Boundary terms in a cluster bound for the site-dependent Hubbard model on a chain with pentagons and five sites per cell at n = 1

Spin-½ electrons move on an infinite one-dimensional lattice with sites A, B, C, D and E in each cell. Each cell's bonds, with the far end's cell offset in brackets, are of four types:
  α: A–B
  β: B–D, B–E
  γ: C–E, C–D(1)
  δ: D–D(1), E–E(1)
Coordination numbers are 1 for A, 3 for B, 2 for C, and 4 for D and E.

  H = −Σ_bonds t T_ij + Σ_sites U d_i,

with T_ij = Σ_σ (c†_iσ c_jσ + h.c.), n_i = n_i↑ + n_i↓ and d_i = n_i↑ n_i↓. Here t = 1; U = −2 on A; U = 8 on B, C, D and E. There is n = 1 electron per site, and e is the ground-state energy per site.

Take the clusters I = A0 B0 C0 E0 and II = B0 D0 E0 D1, with sites numbered 1 to 4 in that order. Sites are named by position, so B1 is site B of cell 1. Which equalities between the means of equivalent operators raise their lower bound on e most, starting from equal weights?

Bounds are rounded outwards (lower ones down, upper ones up). Gaps and percentages come from the printed numbers.

Averaging a ground state over the lattice's symmetries keeps its energy and gives equivalent terms equal means. The equivalent sites are D ~ E. So if a cluster operator h has the same total coefficient, for each type of term, as one cell of H − μ Σ n_i, then 5e − 5μ = ⟨h⟩, which is at least the lowest level λ of h over all sectors of particle number and Sᶻ. Each bound has its own best μ, and a cluster's means refer to a mixture of the lowest states of h with the right density. Cluster I has the bonds α 12, β 24, γ 34. Cluster II has the bonds β 12 13, δ 24. Equal weights on all their symmetric copies give
  h on I = −T_12 − (2/3) T_24 − 2 T_34 − 2 d_1 + 4(d_2 + d_4) + 8 d_3 − μ[(n_1 + n_3) + 0.5(n_2 + n_4)],
  h on II = −(2/3)(T_12 + T_13) − 2 T_24 + 4(d_1 + d_2 + d_3 + d_4) − μ[0.5(n_1 + n_2 + n_3 + n_4)],
and, adding the two λ, e ≥ −1.7077 at μ ≈ 0.85. The largest sector has 36 states. Some of the means that should agree are (uncertified)
  d_4 in I 0.126, d_2 in II 0.132, d_3 in II 0.016, d_4 in II 0.116;
  T_24 in I 0.902, T_12 in II 0.586, T_13 in II 0.983;
  n_2 in I 0.397, n_1 in II 0.682;
  n_4 in I 0.936, n_2 in II 0.950, n_3 in II 0.770, n_4 in II 0.930.

Upper bounds come from trial states. Uncorrelated sites, filled at random so as to minimize just the on-site terms, have energy −0.4. A Hartree–Fock state in a doubled cell (local spins up to 0.45, a net spin of 0.11 per site, densities that differ by up to 0.23 on equivalent sites) gives e ≤ −0.9361. Matrix-product states of bond dimension 16, 40 and 100 give e ≤ −1.0375, −1.0588 and −1.0739. A gap is the distance from a lower bound to −1.0739, relative to the energy −0.4 + 1.0739 = 0.6739 gained over the uncorrelated sites.

If operators F and G are equivalent in the lattice, a multiple of F − G may be added to h, and the best one forces ⟨F⟩ = ⟨G⟩. We write S_i for the spin at i, P_ij = c†_i↑ c†_i↓ c_j↓ c_j↑ + h.c., X_ij = Σ_σ (c†_iσ c_jσ + h.c.) n_i,−σ and Y_ij = Σ_σ (c†_iσ c_jσ + h.c.)(n_i,−σ − n_j,−σ)². For the five types of operator whose means disagree most, among simple ones on up to three orbitals, imposing just the most violated relation gives
  n_2 T_13 in II − n_3 T_12 in II, with mean 0.454: e ≥ −1.6981;
  T_13 in II − T_12 in II, with mean 0.397: e ≥ −1.6989;
  n_1 n_2 in II − n_2 n_4 in I, with mean 0.351: e ≥ −1.6916;
  n_1 in II − n_2 in I, with mean 0.285: e ≥ −1.6934;
  S_1·S_2 in II − S_1·S_3 in II, with mean 0.190: e ≥ −1.6951.
Each step below makes such trials and keeps the best, reoptimizing all coefficients. An arrow is a translation, and ~ another symmetry.
step | F | G | their sites | ⟨F⟩, ⟨G⟩ before | both after | lower bound | its rise as a share of the starting gap
1 | n_1 n_2 in II | n_2 n_4 in I | B0 D0 ~ B0 E0 | 0.610, 0.259 | 0.420 | −1.6916 | 2.5%
2 | X_42 in I | X_31 in II | E0 B0 → E0 B0 | 0.294, 0.107 | 0.243 | −1.6833 | 1.3%
3 | S_2·S_4 in I | S_1·S_3 in II | B0 E0 → B0 E0 | −0.060, −0.175 | −0.094 | −1.6737 | 1.5%
4 | X_34 in II | X_43 in II | E0 D1 ~ D1 E0 | 0.068, −0.062 | −0.011 | −1.6651 | 1.4%
5 | d_2 T_13 in II | d_3 T_12 in II | D0 B0 E0 ~ E0 B0 D0 | 0.127, 0.024 | 0.071 | −1.6480 | 2.7%
6 | n_3 d_4 in II | n_4 d_3 in II | E0 D1 ~ D1 E0 | 0.093, 0.057 | 0.072 | −1.6442 | 0.6%
7 | d_4 in I | d_3 in II | E0 → E0 | 0.112, 0.085 | 0.093 | −1.6413 | 0.5%
8 | T_13 in II | T_12 in II | B0 E0 ~ B0 D0 | 0.957, 0.770 | 0.863 | −1.6393 | 0.3%
9 | n_3 T_12 in II | n_2 T_13 in II | E0 B0 D0 ~ D0 B0 E0 | 0.896, 0.789 | 0.819 | −1.6315 | 1.2%
10 | d_2 in II | d_4 in II | D0 → D1 | 0.111, 0.084 | 0.096 | −1.6290 | 0.4%
11 | X_23 in II | X_32 in II | D0 E0 ~ E0 D0 | 0.010, −0.036 | −0.005 | −1.6277 | 0.2%
12 | P_12 in II | P_13 in II | B0 D0 ~ B0 E0 | 0.040, 0.023 | 0.033 | −1.6270 | 0.1%
13 | n_4 in II | n_2 in II | D1 → D0 | 0.891, 0.862 | 0.874 | −1.6260 | 0.2%
14 | Y_12 in II | Y_24 in I | B0 D0 ~ B0 E0 | 0.414, 0.360 | 0.392 | −1.6254 | 0.1%
15 | T_24 in I | T_12 in II | B0 E0 ~ B0 D0 | 0.897, 0.840 | 0.850 | −1.6235 | 0.3%

At step 5 the largest mismatch, 0.290 between T_13 in II and T_12 in II, would have gained 0.0035, against 0.0171 for the one kept. Steps 1, 2, 3, 4, 5, 6, 9, 11, 12 and 14 bring in operators that h did not contain. Rounded to three decimals, the final certificate, at μ = 1.053, adds to h
  0.233(n_1 n_2 in II − n_2 n_4 in I) − 0.006(X_42 in I − X_31 in II) + 0.102(S_2·S_4 in I − S_1·S_3 in II) + 0.309(X_34 in II − X_43 in II) + 1.012(d_2 T_13 in II − d_3 T_12 in II) + 0.808(n_3 d_4 in II − n_4 d_3 in II) + 1.861(d_4 in I − d_3 in II) + 0.696(T_13 in II − T_12 in II) + 0.546(n_3 T_12 in II − n_2 T_13 in II) + 1.886(d_2 in II − d_4 in II) + 0.207(X_23 in II − X_32 in II) + 0.18(P_12 in II − P_13 in II) + 0.519(n_4 in II − n_2 in II) + 0.422(Y_12 in II − Y_24 in I) + 0.304(T_24 in I − T_12 in II).
With 0, 1, 2, … electrons the lowest levels are about 0.00, −2.84, −4.92, −7.65, −8.553, −8.553, −5.14, 0.44, 8.61 on I; 0.00, −3.28, −4.829, −4.829, −4.829, −3.82, −1.01, 3.79, 10.86 on II. The proved minima give e ≥ [−8.5534 − 4.8292 + 1.053 × 5]/5 ≥ −1.6236. A separate certificate, not shown, has less rounded coefficients, and its own minima over all particle numbers give −1.6235.

Optimizing the weights of H's terms imposes 10 relations and gives −1.6294. Whole families, with S_ij = ½ c†_i σ c_j + h.c. (σ being the Pauli matrices) and R_kij = c†_k↑ c†_k↓ (c_i↓ c_j↑ + c_j↓ c_i↑) + h.c., add to that:
family | more relations | lower bound | share of that gap closed
+ X_ij | 6 | −1.6156 | 2.5%
+ Y_ij | 2 | −1.6211 | 1.5%
+ n_i n_j | 2 | −1.6259 | 0.6%
+ n_i d_j | 6 | −1.6269 | 0.5%
+ S_i·S_j | 2 | −1.6270 | 0.4%
+ P_ij | 2 | −1.6272 | 0.4%
+ n_k S_i·S_j | 1 | −1.6273 | 0.4%
+ n_k T_ij | 1 | −1.6284 | 0.2%
+ d_k S_i·S_j | 1 | −1.6286 | 0.1%
+ d_i d_j | 2 | −1.6289 | 0.1%
+ the families on up to two orbitals together | 22 | −1.6147 | 2.6%
+ the families on up to three orbitals together | 28 | −1.6146 | 2.7%
The first eight families' largest mismatches at the optimized weights are X_21 in II 0.316 against X_31 in II 0.227; Y_12 in II 0.436 against Y_13 in II 0.295; n_1 n_2 in II 0.392 against n_1 n_3 in II 0.350; n_4 d_3 in II 0.074 against n_3 d_4 in II 0.068; S_1·S_3 in II −0.060 against S_1·S_2 in II −0.122; P_12 in II 0.045 against P_13 in II 0.021; n_2 S_1·S_3 in II −0.052 against n_3 S_1·S_2 in II −0.109; n_3 T_12 in II 0.846 against n_2 T_13 in II 0.807.
The families S_k·S_ij, R_kij and d_k T_ij, with three relations in all, gain next to nothing alone and have no row. The last row took 0.3 s from a warm start, and the 15 chosen relations reach 90% of its gain over their starting point.

The gap 0.5407 of the best bound splits among the terms of H by the difference of their uncertified means:
term | coefficient per site | mean in the bound | in the best trial state | part of the gap
d_i on A | −0.4 | 0.871 | 0.946 | −0.030
d_i on B | 1.6 | 0.018 | 0.019 | 0.002
d_i on C | 1.6 | 0.063 | 0.015 | −0.077
d_i on D and E | 3.2 | 0.086 | 0.036 | −0.160
T_ij on α bonds | −0.2 | 0.826 | 0.471 | 0.071
T_ij on β bonds | −0.4 | 0.856 | 0.663 | 0.077
T_ij on γ bonds | −0.4 | 1.432 | 0.654 | 0.311
T_ij on δ bonds | −0.4 | 1.478 | 0.610 | 0.347

Result: −1.6146 ≤ e ≤ −1.0739, a gap of 80%. The lower bound comes from adding the families on up to three orbitals together, by a separate certificate that is not shown. The best mean-field energy found, −0.9361, is too high by 0.1378 to 0.6785.